Stability against breakup of charges (+3, −1, −1, −1) of masses (1, 1, 1, 1) in a plane

Four point charges move in a continuous plane, with H = Σ pᵢ²/2mᵢ + Σᵢ<ⱼ qᵢqⱼ/rᵢⱼ and ħ = 1. Particles 1 to 4 have charges +3, −1, −1, −1 and masses 1, 1, 1, 1. E is the bottom of the spectrum, at zero total momentum. No exclusion principle is imposed, as if identical particles were bosons or all had different internal states. Labels such as 12 name groups of particles. Is there a bound state, and by how much?

All bounds are rounded outwards (lower ones down, upper ones up). Percentages come from the printed numbers and, except the first trial function's, are rounded down.

By the HVZ theorem the continuum starts at the lowest breakup into two fragments. A trial energy proves binding only against lower bounds on those. A fragment with no attraction counts as 0, and a pair with attraction −g/r and ν = 1/mᵢ + 1/mⱼ has −2g²/ν. Triples are bounded below by a verified local energy (Barta) or by their pairs. Upper bounds come from Gaussians or from their own breakups. Rounded outwards:
12, 13, 14: g = 3, ν = 2, energy −9
123, 124, 134: [−15.1788, −15.1372], at least 68% below its pair 12

The breakups, up to symmetry, are:
fragments | their charges | energy
123 + 4 | +1, −1 | [−15.1788, −15.1372]
12 + 34 | +2, −2 | −9
234 + 1 | −3, +3 | 0
The lowest is 123 + 4. If the lowest breakup has oppositely charged fragments, their 1/r tail binds them. Here every breakup is of that type. So the system is bound whatever a trial function gives.

A first trial function is exp(−Σ aᵢⱼrᵢⱼ²), with a₁₂ = a₁₃ = a₁₄ = 2.1 and the rest zero. Its kinetic energy is Σaν ≈ (3 × 2.1 × 2) ≈ 12.60. Each ⟨1/r⟩ is √(2π/Ω), where Ω is the pair's resistance in a network of conductances aᵢⱼ: Ω₁₂ = Ω₁₃ = Ω₁₄ = 0.4762, Ω₂₃ = Ω₂₄ = Ω₃₄ = 0.9524. The potential energy is −9 × 3.632 + 3 × 2.569 ≈ −24.98. The total, about −12.38, is 18% short of −15.1788.

Sums of such Gaussians, symmetrized and with every aᵢⱼ locally optimized as a random search adds terms, under a growing cap on their widths, give in ball arithmetic the upper bounds U. Margins are relative, and rounded down.
Gaussians | U | margin below −15.1788 | below −15.1372 (no proof) | seconds
1 | −15.88 | 4.61% | 4.90% | 0.02
3 | −18.20 | 19.9% | 20.2% | 0.07
8 | −18.47 | 21.6% | 22.0% | 0.3
20 | −18.5195 | 22.0% | 22.3% | 1.2
60 | −18.5255 | 22.0% | 22.3% | 3.7
200 | −18.5258 | 22.0% | 22.3% | 13

U first passes −15.1788 with one Gaussian. The system is bound, by at least 3.34. A separate splitting of H into triples gives E ≥ −19.161, so the binding energy is at most 4.03.

In the last trial state (⟨1/r⟩ is rounded so as to raise the energy, and ⟨r⟩ is uncertified):
pairs | qᵢqⱼ | ⟨1/r⟩ | ⟨r⟩ | ⟨r⟩ of the pair alone
12, 13, 14 | −3 | 5.0826 | 0.414 | 0.333
23, 24, 34 | +1 | 2.8974 | 0.579 | –